Casimir inequalities for a spin-(½, 3/2, ½, ½, ½) Heisenberg strip with five sites and two triangles per cell

Each cell n ∈ ℤ has spins aₙ, bₙ, cₙ, dₙ and fₙ of lengths ½, 3/2, ½, ½ and ½ (ħ = 1), and

H = Σₙ [2 (aₙ·bₙ + bₙ·cₙ + aₙ·cₙ) + bₙ·dₙ + bₙ·fₙ + cₙ·aₙ₊₁ + dₙ·fₙ].

Bound the ground-state energy per cell, e, in exact rationals by adding angular momenta.

Bounds and percentage ranges are rounded outwards (lower ends down, upper ends up), but a fraction's decimal after ≈ is rounded to the nearest. The gap and percentages come from the printed bounds.

Averaged over n, let x = ⟨aₙ·bₙ + bₙ·cₙ⟩/2, y = ⟨aₙ·cₙ⟩, z = ⟨bₙ·dₙ + bₙ·fₙ⟩/2, u = ⟨cₙ·aₙ₊₁⟩ and v = ⟨dₙ·fₙ⟩, so that e = 4x + 2y + 2z + u + v. A block here is two groups of spins, with one coupling inside each and one between them. The pairs in a group of total length A add up to [A(A + 1) − Σs(s + 1)]/2, and groups of lengths A ≥ B have a scalar product in [−B(A + 1), AB]. A block's lowest level, averaged over its images under the lattice's symmetries, is a linear inequality on the means, and a linear program combines these.

Single bonds give x ≥ −5/4, y ≥ −3/4, z ≥ −5/4, u ≥ −3/4 and v ≥ −3/4, so e ≥ −5 − 3/2 − 5/2 − 3/4 − 3/4 = −21/2 = −10.5.

Blocks of three spins:
- (a₁ + b₁ + c₁)² ≥ 3/4 (spin ½ or more) puts its three pairs' sum at or above (3/4 − 2×3/4 − 15/4)/2, so 2x + y ≥ −9/4 (the last optimum had −13/4).
- With a₁ + c₁ of length 0 or 1, 2 b₁·(a₁ + c₁) + 5 a₁·c₁ is at least 0 − 15/4 = −15/4 or −5 + 5/4 = −15/4, so 4x + 5y ≥ −15/4 (was −35/4).
- c₁·(b₁ + a₂) ≥ −½×(2 + 1), so x + u ≥ −3/2 (was −2).
- (b₁ + d₁ + f₁)² ≥ 3/4 (spin ½ or more) puts its three pairs' sum at or above (3/4 − 15/4 − 2×3/4)/2, so 2z + v ≥ −9/4 (was −13/4).
Then e = (7/6)(2x + y) + (1/6)(4x + 5y) + (x + u) + (2z + v) ≥ −21/8 − 5/8 − 3/2 − 9/4 = −7. An optimal point is x = −5/4, y = 1/4, z = −5/4, u = −1/4, v = 1/4. Such blocks of four gain nothing without uncoupled pairs.

Blocks of up to five spins:
- b₁·(a₁ + c₁ + d₁ + f₁) ≥ −3/2×(2 + 1), so x + z ≥ −9/4 (was −5/2).
- With d₁ + f₁ of length 0 or 1, 2 b₁·(d₁ + f₁) + 5 d₁·f₁ is at least 0 − 15/4 = −15/4 or −5 + 5/4 = −15/4, so 4z + 5v ≥ −15/4.
Then e = (1/6)(2x + y) + (11/30)(4x + 5y) + (6/5)(x + z) + (x + u) + (1/5)(4z + 5v) ≥ −3/8 − 11/8 − 27/10 − 3/2 − 3/4 = −67/10 = −6.7. An optimal point is x = −5/4, y = 1/4, z = −1, u = −1/4, v = 1/20. Such blocks of six gain nothing without uncoupled pairs.

Bring in the uncoupled p = ⟨aₙ·dₙ + aₙ·fₙ + cₙ·dₙ + cₙ·fₙ⟩/4, which must cancel in the end:
- With b₁ + c₁ + f₁ of length ½, 3/2 or 5/2, (a₁ + d₁)·(b₁ + c₁ + f₁) + b₁·c₁ + b₁·f₁ + c₁·f₁ is at least −1 − 9/4 = −13/4, −5/2 − 3/4 = −13/4 or −7/2 + 7/4 = −7/4, so 2x + y + 2z + v + 3p ≥ −13/4.
- With a₁ + c₁ of length 0 or 1, −2 d₁·(a₁ + c₁) + a₁·c₁ is at least 0 − 3/4 = −3/4 or −1 + 1/4 = −3/4, so y − 4p ≥ −3/4.
- With d₁ + f₁ of length 0 or 1, −2 c₁·(d₁ + f₁) + d₁·f₁ is at least 0 − 3/4 = −3/4 or −1 + 1/4 = −3/4, so v − 4p ≥ −3/4.
Then e = (1/4)(4x + 5y) + (7/11)(2x + y + 2z + v + 3p) + (8/11)(x + z) + (x + u) + (5/44)(y − 4p) + (4/11)(v − 4p) ≥ −15/16 − 91/44 − 18/11 − 3/2 − 15/176 − 3/11 = −13/2 = −6.5. An optimal point is x = −5/4, y = 1/4, z = −1, u = −1/4, v = 1/4, p = 1/4.

All two-group blocks of up to six among seven consecutive spins (ordered a₁, b₁, c₁, d₁, f₁, a₂, …), with 16 unknowns, stay at −13/2. The uncoupled p was picked with hindsight, by trying subsets of the means in this program's certificate.

From above, take products of blocks in which two groups at full length are coupled to their least total spin. The projection theorem gives the moments, and a bond between blocks has their product. Periods of 1 and 2 cells were searched.
- Single spins, repeated every two cells: point a₁, c₁, d₁, f₁, b₂ up and b₁, a₂, c₂, d₂, f₂ down. Then x = −3/4, y = 1/4, z = −3/4, u = −1/4 and v = 1/4, so e ≤ −4.
- Pairs, repeated every two cells: couple b₁ with a₁ to total spin 1, pointing up, so that ⟨a₁·b₁⟩ = −5/4, ⟨bᶻ₁⟩ = 5/4 and ⟨aᶻ₁⟩ = −1/4; likewise b₂ with c₂, pointing down; point a₂, d₂, f₂ up and c₁, d₁, f₁ down. Then x = (−2×5/4 − 2×5/8)/4 = −15/16, y = 1/8, z = −5/8, u = (−1/4 − 1/16)/2 = −5/32 and v = 1/4, so e ≤ −149/32 ≈ −4.6563.
- Up to five spins, repeated every two cells: couple a₁ + c₁ + d₁ + f₁ (spin 2) with b₁ to total spin ½, pointing up, so that, for example, ⟨a₁·b₁⟩ = −9/8, ⟨aᶻ₁⟩ = 1/4 and ⟨bᶻ₁⟩ = −1/2; likewise a₂ + c₂ + d₂ + f₂ with b₂, pointing down. Then x = −9/8, y = 1/4, z = −9/8, u = −1/16 and v = 1/4, so e ≤ −97/16 = −6.0625.

Numerically, locally translation-invariant density matrices on 9 spins certify e ≥ −6.247 (0.9 s for the best cluster tried), and a matrix-product state of bond dimension 32 certifies e ≤ −6.206 (2 s). The gap between the rational bounds −13/2 and −97/16 is 0.4375, about 7.0% of |e| ≈ 6.206. By the numerical bounds, the rational lower bound's own error is 57 to 68% of that gap.

The matrix-product state has x = −1.170, y = 0.241, z = −1.049, u = −0.161, v = 0.250 and p = 0.239 (uncertified). Its excess over −13/2 is the sum of each inequality's slack times its multiplier:

inequality | slack | multiplier | product
4x + 5y ≥ −15/4 | 0.275 | 1/4 | 0.069
2x + y + 2z + v + 3p ≥ −13/4 | 0.020 | 7/11 | 0.013
x + z ≥ −9/4 | 0.031 | 8/11 | 0.023
x + u ≥ −3/2 | 0.169 | 1 | 0.169
y − 4p ≥ −3/4 | 0.035 | 5/44 | 0.004
v − 4p ≥ −3/4 | 0.044 | 4/11 | 0.016

These products, from the rounded means, add up to 0.294.

With coupling J on the z, u and v bonds, e = 4x + 2y + 2Jz + Ju + Jv. Leaving out the uncoupled pairs, the inequalities above give:

J | optimal x, y, z, u, v | e ≥
0 to 12/11 | −5/4, 1/4, −1, −1/4, 1/20 | −9/2 − (11/5)J
12/11 to 12/5 | −1, 1/20, −5/4, −1/2, 1/4 | −39/10 − (11/4)J
12/5 to 8 | −3/4, −3/20, −5/4, −3/4, 1/4 | −33/10 − 3J